Weighted clusters for the spin-1/2 Heisenberg model on the square lattice

Spins 1/2 sit on the infinite square lattice. Its 2D cell has one site (A), and A(1,0) is A shifted by (1,0) cells. Each cell's two bonds are equivalent, with J = 1: A–A(1,0), A–A(0,1).
H = Σ J Sᵢ·Sⱼ counts each bond once, with ħ = 1. Bound the ground-state energy per site, e.

Bounds are rounded outwards (lower ones down, upper ones up), and a tiny safety margin can shift even round values. Unless stated otherwise, gaps and percentages come from the printed numbers.

Let c be the mean of ⟨S·S⟩ over the bonds. Then e = 2c. Adding angular momenta shows 4c ≥ −3/2 on a four-arm star (A, A(1,0), A(−1,0), A(0,1), A(0,−1)). Multiplying by 0.5 gives e ≥ −0.7500.

Any state bounds e from above. These repeat a unit along the given cell vectors, perhaps with commuting or disjoint gates on top, so that interval arithmetic can evaluate them on the infinite lattice.
optimized unit | repeated by | e ≤
two unentangled spins | (1,1) (1,−1) | −0.5 + 10⁻⁶
two spins with 4 commuting gates exp(−iθSᶻSᶻ), one a bond, in local axes | (1,1) (1,−1) | −0.6394
one 16-site cluster | (4,0) (0,4) | −0.6243
one 16-site cluster joined by three 4-site gates | (4,0) (0,4) | −0.6619

For Anderson's cluster bound, spread one cell's total coupling, 2 for c, over the matching terms in a cluster, to make an operator W. Averaged over its symmetry copies, ⟨W⟩ = e in the ground state, so e ≥ λ for its lowest eigenvalue λ. The weights can be tuned, and other terms added with weights that cancel over equivalent places, since neither changes that average. These are six of 44 clusters tried with tuned weights, each the best trade-off of bound and simplicity in its size range, except V, picked as a weaker contrast:
I, A with its four neighbours: A, A(1,0), A(−1,0), A(0,1), A(0,−1)
II, a square with four of its eight neighbours: A, A(1,0), A(1,1), A(0,1), A(−1,0), A(1,2), A(0,−1), A(2,1)
III, A with its four neighbours and six further sites: A, A(−1,0), A(1,0), A(0,1), A(0,−1), A(−1,1), A(−1,−1), A(1,1), A(1,−1), A(0,2), A(0,−2)
IV, A with its four neighbours and eight further sites: A, A(1,0), A(−1,0), A(0,1), A(0,−1), A(1,1), A(1,−1), A(−1,1), A(−1,−1), A(2,0), A(−2,0), A(0,2), A(0,−2)
V, A with its four neighbours and eight further sites: A, A(1,0), A(−1,0), A(0,1), A(0,−1), A(2,0), A(−2,0), A(0,2), A(0,−2), A(3,0), A(−3,0), A(0,3), A(0,−3)
VI, a bond with its six neighbours and eight further sites: A, A(1,0), A(−1,0), A(2,0), A(0,1), A(0,−1), A(1,1), A(1,−1), A(−1,1), A(−1,−1), A(2,1), A(2,−1), A(0,2), A(0,−2), A(1,2), A(1,−2)

The table has certified lower bounds on e, with the number of free weights in brackets. The gap is from a row's best bound to the best trial state's energy, relative to that energy's magnitude, 0.6619.
cluster | sites | bonds | equal weights | tuned weights | added pair terms | added four-site terms | gap | seconds
I | 5 | 4 | −0.7501 | none free | none free | none free | 13% | <0.1
II | 8 | 8 | −0.7392 | −0.7381 (1) | −0.7163 (4) | −0.7160 (9) | 8.2% | 0.2
III | 11 | 14 | −0.7486 | −0.7220 (4) | −0.7015 (12) | −0.6998 (115) | 5.7% | 8
IV | 13 | 16 | −0.7224 | −0.7077 (2) | −0.6957 (8) | −0.6947 (85) | 5.0% | 16
V | 13 | 12 | −0.8750 | −0.7465 (2) | −0.7225 (6) | −0.7214 (24) | 9.0% | 6
VI | 16 | 23 | −0.7651 | −0.7085 (7) | −0.6952 (27) | not run | 5.0% | 26
On IV, tuned weights close 24% of the gap from −0.7224, added pair terms 20% and added four-site terms 1.7%. The 11 sites of III beat the 13 of V by 0.0216.

Number the sites of IV from 1 to 13. Each row's terms share its weight evenly.
for | terms | equal weight | mean in a ground state of that W | tuned weight
c | 1–2, 1–3, 1–4, 1–5 | 0.5 | −0.309 | 1.01
c | 2–6, 2–7, 3–8, 3–9, 4–6, 4–8, 5–7, 5–9 | 1 | −0.362 | 0.65
c | 2–10, 3–11, 4–12, 5–13 | 0.5 | −0.411 | 0.34
Equal weights let c be −0.411 on 2–10 but −0.309 on the equivalent 1–2. Tuning gives these two terms the weights 0.085 and 0.25, and both means become −0.354 in a mixture of the tuned W's lowest states. For total Sᶻ = 1/2, 3/2, 5/2, 7/2, 9/2, W's lowest levels are −0.7076, −0.7076, −0.7076, −0.5609, −0.3785, and no other sector goes below the least of them. With these rounded weights, interval Cholesky factorization proves W ≥ −0.7077, so e ≥ −0.7077.

That optimum still tells apart operators that the lattice makes equivalent. Added terms equalize the sets (a), (b) and (c) in turn, each the best of up to four tried, using five of the six further free weights.
set | added terms | mean just before its turn | weight
(a) | S·S on 1–10, 1–11, 1–12, 1–13 | 0.186 | −0.19
(a) | S·S on 2–3, 4–5 | 0.197 | 0.07
(a) | S·S on 6–7, 6–8, 7–9, 8–9 | 0.233 | 0.12
(b) | S·S on 1–6, 1–7, 1–8, 1–9 | 0.212 | −0.06
(b) | S·S on 2–4, 2–5, 3–4, 3–5 | 0.213 | −0.25
(b) | S·S on 6–10, 6–12, 7–10, 7–13, 8–11, 8–12, 9–11, 9–13 | 0.229 | 0.31
(c) | S·S on 6–9, 7–8 | 0.217 | −0.04
(c) | S·S on 10–12, 10–13, 11–12, 11–13 | 0.231 | 0.04
The three earlier weights are now 0.95, 0.68, 0.37. With this rounding, W ≥ −0.6961, so e ≥ −0.6961, a gain of 0.0116. With unrounded weights, the three steps bring 60.7%, 35.6% and 3.7% of the gain. The table's −0.6957 comes from a separate certificate, with all eight free weights tuned to seven decimals.

The best lower bound is the table's entry for IV with added four-site terms, whose certificate isn't printed. So −0.6947 ≤ e ≤ −0.6619, which is 0.1619 to 0.1947 below the unentangled state's −0.5. Quantum Monte Carlo on 900 sites at temperature 1/40 gives an uncertified −0.6696 ± 0.0001, 77% of the way from the lower bound to the upper.